Building Bazley's bound for ¹Σg⁺, ³Σu⁺ and ¹Σu⁺ in Li₄¹⁰⁺ (line, R = 0.8 bohr)

Two electrons move in the continuum around fixed nuclei: Li(1), Li(2), Li(3) and Li(4) lie on a line in that order, with spacing R, where R = 0.8. In atomic units Ĥ = h₁ + h₂ + 1/r₁₂, with h = −∇²/2 − 3/r_Li(1) − 3/r_Li(2) − 3/r_Li(3) − 3/r_Li(4). Energies omit the nuclear repulsion, 3·9/0.8 + 2·9/1.6 + 9/2.4 = 48.75. The point group is D∞h, of whose rotations about the z axis only multiples of 45° are used to sort the states. In each of the sectors ¹Σg⁺ (totally symmetric), ³Σu⁺ (transforming like z) and ¹Σu⁺, the levels are E₀ ≤ E₁ ≤ …, with each multiplet counted once. Which configurations carry the lower bound on E₀?

Bounds are rounded outwards (lower ones down, upper ones up). Gaps and percentages come from the printed numbers.

The states of h below −3.5 are counted by the eigenvalues above 1 of its Birman–Schwinger kernel. Expanding that in 2024 Sturmians, with a bound on the rest, shows that eigenvalue number 27 is at most 0.972, so there are only 26: 6×σg + 4×σu + 3×πu + 2×πg + δg + δu + φu. Gaussian orbitals |i⟩ approximate those, and 2×σg + πg more, marked °, allow for correlation. Bounds on their residuals prove h ≥ Σ eᵢ|i⟩⟨i| − 3.5(1 − P), where P projects on all 30. These are the main ones used below, with their radius about the centre of charge, their mean inverse distance from each kind of centre (which shows where they sit) and their e:

orbital | √⟨r²⟩ | ⟨1/r_Li(1)⟩ | ⟨1/r_Li(2)⟩ | e
1σg | 0.637 | 0.98 | 2.26 | −14.599
1σu | 0.915 | 1.35 | 1.79 | −12.787
2σg | 1.19 | 1.76 | 1.15 | −10.627
2σu | 1.16 | 1.54 | 1.59 | −9.090
1πu | 0.98 | 0.78 | 1.20 | −8.167
3σg | 1.3 | 0.69 | 1.01 | −6.612
1πg | 1.3 | 0.85 | 0.95 | −6.599
3σu | 1.7 | 0.79 | 0.71 | −5.315
4σg | 1.9 | 0.81 | 0.82 | −5.062
5σg | 2.0 | 0.70 | 0.82 | −4.109
7σg° | 1.5 | 1.25 | 1.27 | −2.193
8σg° | 1.4 | 0.79 | 2.11 | −1.477

Without repulsion a configuration has its bare energy, the sum of its e. A state with an electron outside P is only known to lie above −14.599 − 3.5 = −18.099, a ceiling on every bound from these orbitals. Bazley's projection restores part of the repulsion: by Cauchy–Schwarz, 1/r₁₂ is at least the operator that is (Q r₁₂ Q)⁻¹ on a set Q of configurations and 0 elsewhere, so that replacement lowers every level. A bound is set either by an eigenvalue of the matrix inside Q or by something left outside. Q starts from the lowest configuration. Each later step adds the lowest one outside if that holds the bound down, and otherwise the one that gains most at that step. The first few give a certificate: with their bare energies D on a diagonal and a rounded matrix M ≥ Q r₁₂ Q, completing squares in D + M⁻¹ − x leaves as many negative ones as there are eigenvalues below x. That is done with the exact M⁻¹ and shown rounded, without terms under 0.0005, and rounding M and x can leave it a little below the table's row for the same configurations. The conclusions use each table's last row, and not these short certificates.

¹Σg⁺ has 8·9/2 (σg⊗σg) + 4·5/2 (σu⊗σu) + 3·4/2 (πu⊗πu) + 3·4/2 (πg⊗πg) + 1·2/2 (δg⊗δg) + 1·2/2 (δu⊗δu) + 1·2/2 (φu⊗φu) = 61 configurations. From above, 256 correlated Gaussians give −27.6591, which leaves 1.5389 to recover from bare (1σg)².

added to Q | its bare energy | bound set by | E₀ ≥ | recovered
(1σg)² | −14.599 − 14.599 = −29.198 | Q's matrix | −27.961 | 80.4%
(1σu)² | −12.787 − 12.787 = −25.574 | Q's matrix | −27.898 | 84.5%
1σg 2σg | −14.599 − 10.627 = −25.226 | Q's matrix | −27.862 | 86.8%
1σu 2σu | −12.787 − 9.090 = −21.877 | Q's matrix | −27.842 | 88.1%
1σg 3σg | −14.599 − 6.612 = −21.211 | Q's matrix | −27.823 | 89.3%
(1πu)² | −8.167 − 8.167 = −16.334 | Q's matrix | −27.815 | 89.9%
1σg 8σg° | −14.599 − 1.477 = −16.076 | Q's matrix | −27.809 | 90.3%
all 61 |  | Q's matrix | −27.758 | 93.6%

For the first three, with x = −27.864:

rows of M | rows of M⁻¹, to four decimals | diagonal of D + M⁻¹ − x
0.809  −0.248  0.231 | 1.3651  0.2383  −0.1959 | 0.0311
−0.248  1.138  −0.344 | 0.2383  1.0044  0.2439 | 3.2944
0.231  −0.344  1.191 | −0.1959  0.2439  0.9481 | 3.5861

The quadratic form is about 3.586(v₃ − 0.055v₁ + 0.068v₂)² + 3.278(v₂ + 0.077v₁)² + 0.0011v₁². Outside Q nothing is below 1σu 2σu at −21.877, so E₀ ≥ −27.864, against the table's −27.862.

³Σu⁺ has 8·4 (σg⊗σu) + 3·3 (πu⊗πg) + 1·1 (δg⊗δu) = 42 configurations. From above, 256 correlated Gaussians give −26.4855, which leaves 0.9005 to recover from bare 1σg 1σu.

added to Q | its bare energy | bound set by | E₀ ≥ | recovered
1σg 1σu | −14.599 − 12.787 = −27.386 | Q's matrix | −26.588 | 88.6%
1σu 2σg | −12.787 − 10.627 = −23.414 | Q's matrix | −26.544 | 93.5%
1σg 2σu | −14.599 − 9.090 = −23.689 | Q's matrix | −26.530 | 95.1%
2σg 2σu | −10.627 − 9.090 = −19.717 | Q's matrix | −26.522 | 95.9%
1σu 4σg | −12.787 − 5.062 = −17.849 | Q's matrix | −26.518 | 96.4%
1σu 7σg° | −12.787 − 2.193 = −14.980 | Q's matrix | −26.516 | 96.6%
2σu 4σg | −9.090 − 5.062 = −14.152 | Q's matrix | −26.514 | 96.8%
all 42 |  | Q's matrix | −26.502 | 98.2%

For the first three, with x = −26.531:

rows of M | rows of M⁻¹, to four decimals | diagonal of D + M⁻¹ − x
1.253  −0.356  0.220 | 0.8678  0.1720  −0.1189 | 0.0128
−0.356  1.606  −0.275 | 0.1720  0.6820  0.1239 | 3.7990
0.220  −0.275  1.208 | −0.1189  0.1239  0.8777 | 3.7197

The quadratic form is about 3.799(v₂ + 0.045v₁ + 0.033v₃)² + 3.716(v₃ − 0.034v₁)² + 0.0009v₁². Outside Q nothing is below 1σg 3σu at −19.914, so E₀ ≥ −26.531, against the table's −26.530.

¹Σu⁺ has 8·4 (σg⊗σu) + 3·3 (πu⊗πg) + 1·1 (δg⊗δu) = 42 configurations. From above, 256 correlated Gaussians give −25.7280, which leaves 1.6580 to recover from bare 1σg 1σu.

added to Q | its bare energy | bound set by | E₀ ≥ | recovered
1σg 1σu | −14.599 − 12.787 = −27.386 | Q's matrix | −26.064 | 79.7%
1σg 2σu | −14.599 − 9.090 = −23.689 | Q's matrix | −25.968 | 85.5%
1σu 3σg | −12.787 − 6.612 = −19.399 | Q's matrix | −25.955 | 86.3%
1πu 1πg | −8.167 − 6.599 = −14.766 | Q's matrix | −25.945 | 86.9%
2σg 2σu | −10.627 − 9.090 = −19.717 | Q's matrix | −25.937 | 87.4%
1σu 2σg | −12.787 − 10.627 = −23.414 | Q's matrix | −25.926 | 88.1%
1σu 5σg | −12.787 − 4.109 = −16.896 | Q's matrix | −25.920 | 88.4%
all 42 |  | Q's matrix | −25.864 | 91.8%

For the first three, with x = −25.958:

rows of M | rows of M⁻¹, to four decimals | diagonal of D + M⁻¹ − x
0.757  −0.285  −0.099 | 1.4719  0.3642  0.1054 | 0.0439
−0.285  1.161  −0.032 | 0.3642  0.9520  0.0446 | 3.2210
−0.099  −0.032  1.493 | 0.1054  0.0446  0.6777 | 7.2367

The quadratic form is about 7.237(v₃ + 0.015v₁ + 0.006v₂)² + 3.221(v₂ + 0.113v₁)² + 0.0013v₁². Outside Q nothing is below 1σu 2σg at −23.414, so E₀ ≥ −25.958, against the table's −25.955.

Taking out of the full Q every configuration with an orbital of one symmetry lowers the bounds by:

orbitals | ¹Σg⁺ | ³Σu⁺ | ¹Σu⁺
σg | 1.440 (to bare (1σg)²) | 0.884 (to bare 1σg 1σu) | 1.522 (to bare 1σg 1σu)
σu | 0.085 | 0.884 (to bare 1σg 1σu) | 1.522 (to bare 1σg 1σu)
πu | 0.015 | 0.003 | 0.022
πg | 0.004 | 0.003 | 0.022
δg | under 0.001 | under 0.001 | under 0.001
δu | under 0.001 | under 0.001 | under 0.001
φu | under 0.001 | unused | unused

The full bounds took 46 s. In the vector that attains each (uncertified), the slack comes from the projected repulsion and from replacing h by e. Those two parts reach from the unrounded bound up to that vector's own true energy, and so need not add up to the gap to the Gaussians' upper bound. That gap is also given relative to the ionization energy (the ion's ground energy, from a separate trial function, less this level's upper bound: −14.598 + 27.659 = 13.061 for ¹Σg⁺, −14.598 + 26.485 = 11.887 for ³Σu⁺, −14.598 + 25.728 = 11.130 for ¹Σu⁺).

sector | leading weights | true − projected repulsion | ⟨h₁ + h₂⟩ − bare | gap
¹Σg⁺ | (1σg)² 0.980, (1σu)² 0.011, 1σg 2σg 0.0067 | 1.4715 − 1.3589 = 0.1126 | 0.0031 | 0.0989 (0.76%)
³Σu⁺ | 1σg 1σu 0.994, 1σu 2σg 0.0033, 1σg 2σu 0.0015 | 0.8776 − 0.8628 = 0.0148 | 0.0025 | 0.0165 (0.14%)
¹Σu⁺ | 1σg 1σu 0.980, 1σg 2σu 0.016, 1σu 2σg 0.0018 | 1.6023 − 1.4419 = 0.1604 | 0.0028 | 0.1360 (1.2%)